Ten spin-polarized electrons on Haldane's sphere at 2l = 17 with Coulomb repulsion

N = 10 spin-polarized electrons share the 18 orbitals of one Landau level on a sphere, a finite shell with l = 17/2. That is the value 2l = 2 N − 3 of the Moore–Read ν = 1/2 state. With n_m the number of pairs of angular momentum 2l − m (m odd), and Haldane's pseudopotentials V_m as coefficients,
H = 0.474 n₁ + 0.3053 n₃ + 0.2482 n₅ + 0.2186 n₇ + 0.2008 n₉ + 0.1895 n₁₁ + 0.1823 n₁₃ + 0.1781 n₁₅ + 0.1764 n₁₇.
These are the rounded values for 1/r (in units of e²/εℓ) in the n = 0 Landau level, with r the chord in magnetic lengths ℓ and radius √(17/2). There is no neutralizing background. Bound the ground-state energy E.

Bounds are rounded outwards (lower ones down, upper ones up), and the certificate's constant down. Gaps come from the printed numbers, and the shares of the excess are rounded to sum to 100%.

The 9 numbers n_m ≥ 0 sum to 45. Spread evenly over the pair states they give 12.905, the mean energy of all 43,758 states. The occupations 110000111111000011 of the L_z orbitals give E ≤ 12.385. An unrestricted determinant (0.1 s) gives E ≤ 12.303. The best vector in 1,514 occupation states (0.1 s) gives E ≤ 12.132. Gaps to the best upper bound are given as shares of the 0.773 gained below that mean.

Minimizing ⟨H⟩ over mean n_m, under conditions that every state obeys, bounds E from below. The rank-k density multipole has the square G_k = 10 + 2 Σ R_k(m) n_m ≥ 0, where the 6j symbol in R_k(m) = 18(−1)^m{17/2 17/2 17−m; 17/2 17/2 k} makes it a polynomial in x = (17 − m)(18 − m)/161.5 − 1: R₁ = x, R₂ = (969 x² + 6 x − 323)/640. The eight holes form h_m = n_m − (1/9) w_m ≥ 0 pairs in a channel of w_m states, so n₁ ≥ 11/3, n₃ ≥ 29/9, n₅ ≥ 25/9 and so on.
With G₁ alone, the minimum 10.808 has n₅ = 755/23 and n₇ = 280/23, where R₁ ≈ −0.034, −0.319 and G₁ = 0. Dually, with rounded multipliers, every V_m ≥ 0.2517 + 0.1039 R₁, and Σ R_k n_m ≥ −5, so E ≥ 45·0.2517 − 5·0.1039 ≥ 10.807.
With G₁ and G₂ alone, the minimum 11.511 has n₃ ≈ 18.61, n₅ ≈ 16.36 and n₁₇ ≈ 10.03, where R₂ ≈ −0.365, −0.503, 1.000 and G₁ = G₂ = 0. Dually, again with rounded multipliers, every V_m ≥ 0.2779 + 0.1506 R₁ + 0.0490 R₂, so E ≥ 45·0.2779 − 5·0.1996 ≥ 11.507.
With G₁, …, G₃ alone, the minimum 11.800 has n₁ ≈ 1.61, n₃ ≈ 23.49, n₉ ≈ 8.49 and n₁₁ ≈ 11.42, where R₃ ≈ −0.211, −0.402, 0.416, 0.110 and G₁ = G₂ = G₃ = 0.
With G₁, …, G₄ alone, the minimum 11.834 has n₁ ≈ 2.06, n₃ ≈ 22.33, n₉ = 646/45, n₁₁ ≈ 4.24 and n₁₇ = 85/42, where R₄ ≈ −0.440, 0.031, −0.361, −0.385, 1.000 and G₁ = G₂ = G₃ = G₄ = 0.
Each row gives the bound, and the multipole that its minimum violates most, both from unrounded n_m.
conditions | E ≥ | gap | worst multipole | time
G_k, k ≤ 1 | 10.808 | 171% | G₂ = −32 | <1 ms
G_k, k ≤ 2 | 11.511 | 80% | G₁₁ = −26 | <1 ms
G_k, k ≤ 3 | 11.800 | 43% | G₉ = −9.1 | <1 ms
G_k, k ≤ 4 | 11.834 | 39% | G₇ = −7.3 | <1 ms
G_k, k ≤ 5 | 11.834 | 39% | G₇ = −7.3 | <1 ms
G_k, k ≤ 6 | 11.834 | 39% | G₇ = −7.3 | 1 ms
G_k, k ≤ 8 | 11.840 | 38% | G₉ = −8.7 | 2 ms
G_k, k ≤ 10 | 11.891 | 31% | G₁₁ = −3.1 | 2 ms
G_k, k ≤ 12 | 11.898 | 30% | all ≥ 0 | 3 ms
all G_k, holes | 11.932 | 26% | all ≥ 0 | 5 ms
Onsager's choice, subtracting the potential's own multipole expansion, gives 10.654 (gap 191%).

A rounded certificate for the full linear program subtracts
0.0831 G₁ + 0.0352 G₂ + 0.0089 G₃ + 0.0004 G₉ + 0.0607 h₁ + 0.0011 h₇ + 0.0008 h₁₅ + 0.0023 h₁₇
from H, leaving the constant −1.05017 and pair energies ≥ 0.28841. So E ≥ 45·0.28841 − 1.05017 ≥ 11.928. The best trial state's excess of 0.204 over that sits, by unrounded values, in h₁ (53%), G₂ (19%), G₃ (13%) and G₁ (10%), with the other 5% in smaller terms. The unrounded certificate, which isn't printed, proves the stronger 11.932.

For cubic O, O†O + OO† has no three-body part, so it constrains the n_m too. Its positivity for O = a†a†a† (T1: 21 blocks up to 3×3, 30 ms) gives 11.983 (gap 19%). Adding O = a†a†a (T2: 25 blocks up to 9×9, 70 ms) gives 12.062 (gap 9.1%). In all, 12.062 ≤ E ≤ 12.132, with the lower bound from the run with T2, whose own certificate isn't printed.

The mean n_m at each optimum, and the structure factor from all the unrounded n_m (uncertified):
m | x | spread evenly | linear program | + T1, T2 | best trial
1 | 0.68 | 9.71 | 3.67 | 4.96 | 5.45
3 | 0.30 | 8.53 | 15.55 | 13.08 | 12.45
5 | −0.03 | 7.35 | 8.13 | 7.75 | 7.52
7 | −0.32 | 6.18 | 2.33 | 4.73 | 5.25
9 | −0.55 | 5.00 | 4.26 | 4.99 | 5.18
11 | −0.74 | 3.82 | 7.06 | 4.85 | 4.59
13 | −0.88 | 2.65 | 3.34 | 3.17 | 2.98
15 | −0.96 | 1.47 | 0.56 | 1.28 | 1.35
17 | −1.00 | 0.29 | 0.11 | 0.19 | 0.23
G_k/10 for k = 1, …, 12, linear program: 0, 0, 0, 0.71, 2.23, 0.80, 0.53, 0.48, 0, 0.10, 0.14, 0.33.
+ T1, T2: 0.00, 0.08, 0.23, 0.81, 1.49, 0.87, 0.59, 0.37, 0.24, 0.21, 0.28, 0.42.
Best trial: 0.02, 0.11, 0.30, 0.77, 1.31, 0.88, 0.57, 0.37, 0.26, 0.26, 0.33, 0.44.

Adding ⟨H⟩ ≤ 12.132 and extremizing each quantity proves that every ground state has 4.87 ≤ ⟨n₁⟩ ≤ 5.93, 10.33 ≤ ⟨n₃⟩ ≤ 13.88, 5.17 ≤ ⟨G₅⟩ ≤ 17.34 and G₁ ≤ 0.673. As L(L + 1) = 80.75 G₁, its angular momentum is L ≤ 6, out of a possible 40.